Bounds from concavity in the t–J–V model on a chain with four-rings and three sites per cell at n = 5/9

Spin-½ electrons move on an infinite one-dimensional lattice with sites A, B and C in each cell, and the operators c are projected so that no site is doubly occupied. Each cell's bonds, with the far end's cell offset in brackets, are of three types:
  α: A–B, A–B(1)
  β: A–C
  γ: A–C(1), C–A(1)
Coordination numbers are 5 for A, 2 for B, and 3 for C.

  H = Σ_bonds [−t T_ij + V n_i n_j + J(S_i·S_j − (1/4) n_i n_j)],

with T_ij = Σ_σ (c†_iσ c_jσ + h.c.), n_i = n_i↑ + n_i↓ and S_i the spin at i. Here t = 1, V = 3 and J = 1.5. There are n = 5/9 electrons per site, or 5/3 per cell, and e is the ground-state energy per site. What do energy bounds at other values of J prove about w = ⟨∂H/∂J⟩ per site, in any ground state at J = 1.5?

Bounds on e and w are rounded outwards (lower ones down, upper ones up). Gaps come from the printed numbers.

Here w = (2/3)⟨S_i·S_j on α bonds⟩ − (1/6)⟨n_i n_j on α bonds⟩ + (1/3)⟨S_i·S_j on β bonds⟩ − (1/12)⟨n_i n_j on β bonds⟩ + (2/3)⟨S_i·S_j on γ bonds⟩ − (1/6)⟨n_i n_j on γ bonds⟩, averaged over equivalent terms. The ground state at J = 1.5 is a trial state at any other J, so e(J) ≤ e(1.5) + (J − 1.5)w. A lower bound at a larger J therefore limits w from below, and one at a smaller J from above.

Lower bounds come from Anderson's argument. In a symmetry-averaged state equivalent terms have equal means, so one cell of H − μ Σ n_i has the same mean as any cluster operator h with the same total coefficient for each type of term. That mean is at least the lowest level of h over all particle numbers. The coefficients are optimized on the sites A0 C0 A1 B1 C1, and then on A0 B0 C0 A1 B1 C1 A2 B2 C2, in 4 s a point. Sites are named by position, so B1 is site B of cell 1. Upper bounds are from matrix-product states of bond dimension up to 56. The gap between the two is given relative to the energy that the upper bound gains over uncorrelated sites, filled at random.

At J = 1.5, with sites numbered from 1 as listed, the coefficients on five sites, at μ = 1.975, round to
  h = −2(T_14 + T_34)/2 − (T_12 + T_35)/2 − 2(T_15 + T_23)/2 + 3(S_1·S_4 + S_3·S_4)/2 + 1.5(S_1·S_2 + S_3·S_5)/2 + 3(S_1·S_5 + S_2·S_3)/2 + 5.25(n_1 n_4 + n_3 n_4)/2 + 2.625(n_1 n_2 + n_3 n_5)/2 + 5.25(n_1 n_5 + n_2 n_3)/2 − 1.975(n_1 + n_3)/2 − 1.975 n_4 − 1.975(n_2 + n_5)/2.
With 0, 1, 2, … electrons the lowest levels are about 0.00, −3.37, −5.065, −5.065, −0.72, 3.98. The proved minimum gives e ≥ [−5.0653 + 1.975 × 5/3]/3 ≥ −0.592.

At J = 3, the coefficients on five sites, at μ = 2.02, round to
  h = −2(T_14 + T_34)/2 − (T_12 + T_35)/2 − 2(T_15 + T_23)/2 + 6(S_1·S_4 + S_3·S_4)/2 + 3(S_1·S_2 + S_3·S_5)/2 + 6(S_1·S_5 + S_2·S_3)/2 + 4.5(n_1 n_4 + n_3 n_4)/2 + 2.25(n_1 n_2 + n_3 n_5)/2 + 4.5(n_1 n_5 + n_2 n_3)/2 − 2.02(n_1 + n_3)/2 − 2.02 n_4 − 2.02(n_2 + n_5)/2.
The levels are about 0.00, −3.40, −5.670, −5.668, −3.64, −1.25. The proved minimum gives e ≥ [−5.6701 + 2.02 × 5/3]/3 ≥ −0.768.

The table's other lower bounds, including all those on 9 sites, come from separate certificates that are not shown. Unless stated otherwise, what follows uses the better lower bound in each row.
J | lower bound, 5 sites | lower bound, 9 sites | upper bound | uncorrelated sites | gap
0 | −0.482 | −0.283 | – | – | –
0.375 | −0.506 | −0.292 | – | – | –
0.75 | −0.531 | −0.304 | −0.225 | 1.447 | 4.7%
1.125 | −0.560 | −0.318 | – | – | –
1.5 | −0.592 | −0.334 | −0.254 | 1.350 | 5.0%
2.25 | −0.668 | −0.377 | – | – | –
3 | −0.768 | −0.446 | −0.357 | 1.157 | 5.9%
4.5 | −1.083 | −0.744 | – | – | –
6 | −1.739 | −1.253 | – | – | –

The chords from J = 1.5 are:
  to 0: w ≤ (−0.254 + 0.283)/1.5 ≤ 0.020
  to 0.375: w ≤ (−0.254 + 0.292)/1.125 ≤ 0.034
  to 0.75: w ≤ (−0.254 + 0.304)/0.75 ≤ 0.067
  to 1.125: w ≤ (−0.254 + 0.318)/0.375 ≤ 0.171
  to 2.25: w ≥ (−0.377 + 0.254)/0.75 ≥ −0.164
  to 3: w ≥ (−0.446 + 0.254)/1.5 ≥ −0.128
  to 4.5: w ≥ (−0.744 + 0.254)/3 ≥ −0.164
  to 6: w ≥ (−1.253 + 0.254)/4.5 ≥ −0.222
So −0.128 ≤ w ≤ 0.020, from J = 3 and 0. The trial state has −0.044 (uncertified). With five sites the range is −0.277 to 0.152. The short chord to 2.25 is not the best, and over so small a step the gap 0.08 amounts to 0.11 in w.

At J = 0.75 the best chords go to 3 and 0: w ≥ (−0.446 + 0.225)/2.25 ≥ −0.099 and w ≤ (−0.225 + 0.283)/0.75 ≤ 0.078, against −0.034 in the trial state.
At J = 3 the best chords go to 4.5 and 0.375: w ≥ (−0.744 + 0.357)/1.5 ≥ −0.258 and w ≤ (−0.357 + 0.292)/2.625 ≤ −0.024, against −0.087 in the trial state.
These two ranges overlap, so they do not prove that w changes at all. Concavity also fills in the table: e(1.875) is at least the average of −0.334 and −0.377, so at least −0.356, and at most −0.254 + 0.375 × (0.020) ≤ −0.246.